Gap of the AKLT model on a decorated dice lattice

Put a spin 3/2 on each vertex of degree 3 and a spin 3 on each vertex of degree 6 of the dice lattice (the hubs), and 4 spins 1 along each edge. H sums, over neighbouring pairs, the projector on their highest total spin. Its unique ground state Ω has one spin-½ singlet on each bond. Bound the gap Δ on all large tori.

All bounds and ranges are rounded outwards (lower limits down, upper ones up). The percentage width comes from the printed bounds.

A star is a hub with ℓ sites on each leg. Its zero-energy states are labelled by a free spin ½ at the end of each leg. Their Gram matrix is the hub's symmetrizer, with each site multiplying its leg's σᶻ by −1/3 and σˣ, σʸ by −1/3. Normalized to mean 1, it has the eigenvalues
degree 3, ℓ = 1: 8/9 (×4), 10/9 (×4)
degree 3, ℓ = 2: 80/81 (×4), 82/81 (×4)
degree 6, ℓ = 1: 512/729 (×5), 1792/2187 (×27), 3968/3645 (×25), 8128/5103 (×7)
degree 6, ℓ = 2: 0.9634 (×5), 0.9795 (×27), 1.012 (×25), 1.062 (×7)

Neighbouring stars share 2ℓ − 4 sites. Let δ be the cosine of the least nonzero angle between their zero-energy spaces, which such Gram matrices determine. The projectors P on the stars' excited states obey {P,P′} ≥ −δ(tP + P′/t) for any t > 0, and other pairs commute. So ΣP has a gap of at least 1 − (3√2)δ:
ℓ | shared sites b | (1/3)ᵇ, for comparison | δ ≤ | 1 − (3√2)δ ≥ | seconds, including any work on the star's gap below
3 | 2 | 0.111 | 0.113 | 0.52 | 4
4 | 4 | 0.0123 | 0.0126 | 0.946 | 2

The star with ℓ = 1 can be diagonalized. Its lowest sectors:
degree | Sᶻ | states | zero modes | next level ≥
3 | 1/2 | 22 | 3 | 0.2834
3 | 3/2 | 17 | 1 | 0.2834
3 | 5/2 | 10 | 0 | 0.2834
3 | 7/2 | 4 | 0 | 1.1999
6 | 0 | 673 | 20 | 0.0664
6 | 1 | 644 | 15 | 0.0664
6 | 2 | 560 | 6 | 0.0664
6 | 3 | 435 | 1 | 0.0664
6 | 4 | 294 | 0 | 0.0664
6 | 5 | 168 | 0 | 0.3641
Longer legs are glued on one at a time, each sharing one site with the star. Parts with gaps e and e′, whose zero-energy spaces meet at cosine d, have a joint gap of at least [e + e′ − √((e − e′)² + 4ee′d²)]/2. A star's terms add up to at least eP, and no bond lies in more than two stars, so H ≥ (e/2)ΣP.
For ℓ = 3, a leg has e′ ≥ 0.4999. At degree 3 the steps have d ≤ 0.454, 0.429, 0.387 and leave e ≥ 0.189, 0.14, 0.112. At degree 6 the steps have d ≤ 0.509, 0.495, 0.478, 0.457, 0.432, 0.393 and leave e ≥ 0.0473, 0.0348, 0.0264, 0.0206, 0.0166, 0.0139. So Δ ≥ 0.0139 × 0.52/2 ≥ 0.00361.
For ℓ = 4, a leg has e′ ≥ 0.4489. At degree 3 the steps have d ≤ 0.433, 0.386, 0.344 and leave e ≥ 0.19, 0.147, 0.123. At degree 6 the steps have d ≤ 0.493, 0.479, 0.462, 0.434, 0.388, 0.347 and leave e ≥ 0.0483, 0.0362, 0.0279, 0.0223, 0.0187, 0.0163. So Δ ≥ 0.0163 × 0.946/2 ≥ 0.00770.

Upper bound. Act on Ω with Σ(−1)ⁱuᵢOᵢ over the spins 1 of one edge, which by symmetry gives a state orthogonal to it. On that edge and its two hubs, Ω is an unknown mixture within 18 zero-energy states, so the trial energy lies between the extreme eigenvalues of a problem of that size. Where O = Sᶻ and S⁺ share a u, only the better is listed:
O | u | trial energy
Sᶻ | 1, 1, 1, 1 | 0.364 to 0.464
Sᶻ | 3, 3, 2, 5 | 0.342 to 0.458

So the model is gapped, with 0.00770 ≤ Δ ≤ 0.458, a width of 98% of the upper bound.